Is there a gap in a qubit chain with the moves 001 ↔ 011 ↔ 101 and 010 ↔ 111?

Each site of an infinite chain has the states |0⟩, |1⟩, and H = Σhᵢ, where hᵢ acts on 3 consecutive sites as P₁ + P₂ + P₃, with orthogonal projectors on
P₁: |001⟩ − 3|011⟩ − |101⟩
P₂: |010⟩ − 2|111⟩
P₃: the span of |100⟩, |110⟩
Bound Δ, the infimum of the positive spectrum over all finite defects and domain walls between zero-energy states.

All bounds are rounded outwards (lower ones down, upper ones up). The percentage width comes from the printed bounds, as does the percentage after “at least”, which is rounded down.

Up to period 3, the repeating pattern on which no term acts is 0.

Upper bounds. H maps a finite defect in such patterns only to other shapes and positions of it, and any positive level among these is at least Δ (z is the Bloch phase per step, tried at ±1). A search of hundreds of defects for low levels gave this example:
- …000 10100101 000… reaches more than 1000 shapes. Keeping 3, 10, 40, 200, 1000 of them, always adding the narrowest neighbour (widths up to 8, 8, 8, 9, 11), and minimizing ⟨H²⟩/⟨H⟩, which ignores zero modes, gives Δ ≤ 2.98, 1.173, 1.151, 1.151, 1.151, the last at z = 1.

On 4 sites, h₁+h₂ splits the strings on which it acts into connected classes:
the 11 strings connected to 0001: eigenvalues 0, 0.0198, 0.110, 0.236, 0.600, …
0100 1110: [[6,−2], [−2,9]]/5, eigenvalues 1, 2
1000: 1
1100: 2

On 5 sites, h₁+h₂+h₃ has these classes:
the 27 strings connected to 00001: eigenvalues 0.00115, 0.111, 0.127, 0.208, …
01000 11100: [[6,−2], [−2,14]]/5, characteristic polynomial 5x² − 20x + 16, eigenvalues (10 − 2√5)/5, (10 + 2√5)/5
10000: 1
11000: 2

A short certificate, checked exactly, is M = 0.32{h₁,h₂} + 0.45{h₂,h₃} + 0.2{h₃,h₄} + 0.03{h₄,h₅} + 0.65{h₁,h₃} + 0.3{h₂,h₄} + 0.05{h₃,h₅} + 0.6{h₁,h₄} + 0.4{h₂,h₅} + {h₁,h₅} + ΣᵢΣ_P aᵢ(P) Pᵢ ≥ 0, where h = ΣP:
projector | a₁, a₂, a₃, a₄, a₅ | 1 − Σa
P₁ | −0.2, 0, 0.3, 0.2, 0.11 | 0.59
P₂ | −0.5, 0.05, 0.6, 0.2, 0.06 | 0.59
P₃ | 0.01, 0.15, 0.18, 0.05, 0.02 | 0.59
The anticommutators have total weight 1 at each distance up to 4, as in H², and farther terms commute and have products ≥ 0. So the translates of M add up to at most H² − 0.59H, and Δ ≥ 0.59.

Lower bounds. Let εₘ be the least nonzero level of m consecutive terms with open ends. Terms more than 2 apart commute, so their products are ≥ 0, and ‖h‖ ≤ 1. Squaring the block and adding its translates, as Knabe did, then gives Δ ≥ (mεₘ − 2²)/(m − 2), which no length below makes positive. More flexibly, a semidefinite program makes Σᵢⱼhᵢhⱼ/(m − |i − j|) − γΣhᵢ/m + Y⊗1 − 1⊗Y ≥ 0 on the block, where Y acts on the excited states of m − 1 terms, within each class of strings that they connect. Over all translates Y cancels and only distant products are missing, so H² ≥ γH and Δ ≥ γ.
m | largest matrix | εₘ ≥ | in the class of | unknowns in Y | γ | seconds
3 | 27 | 0.00114 | 00001 | 60 | fails (≈ −0.15) | 0.03
4 | 59 | 0.00126 | 000001 | 383 | 0.540 | 0.2
5 | 123 | 0.00126 | 0000001 | 1775 | 0.915 | 2
6 | 251 | 0.00126 | 00000001 | 7631 | 1.104 | 78

What mattered at m = 5. Each version of that inequality is limited by a worst block state (uncertified), whose products at distance 0, 1, … add up to about the best γ, in units of its energy. With Y = 0 it has <1, 5, 20, 40, 35% of its energy on successive terms, whereas Y forces equal shares.
version | % of its energy in the leading parts of h | products by distance | γ
Y = 0 | P₁: 50, P₂: 25, P₃: 25 | 1.000, −1.085, −0.235, 0.042, 0.003 | none
no products beyond distance 2 | P₂: 49, P₃: 31, P₁: 20 | 1.000, −0.295, −0.596 | 0.109
full | P₂: 57, P₃: 24, P₁: 19 | 1.000, −0.284, −0.421, 0.363, 0.257 | 0.915

So 1.104 ≤ Δ ≤ 1.151, a width of 4.1% of the upper bound. The level ε₆ ≤ 0.00127, with ≈0, 1, 4, 19, 41, 35% of its energy on successive terms, lies at least 99% below Δ: the ends put it inside the bulk gap.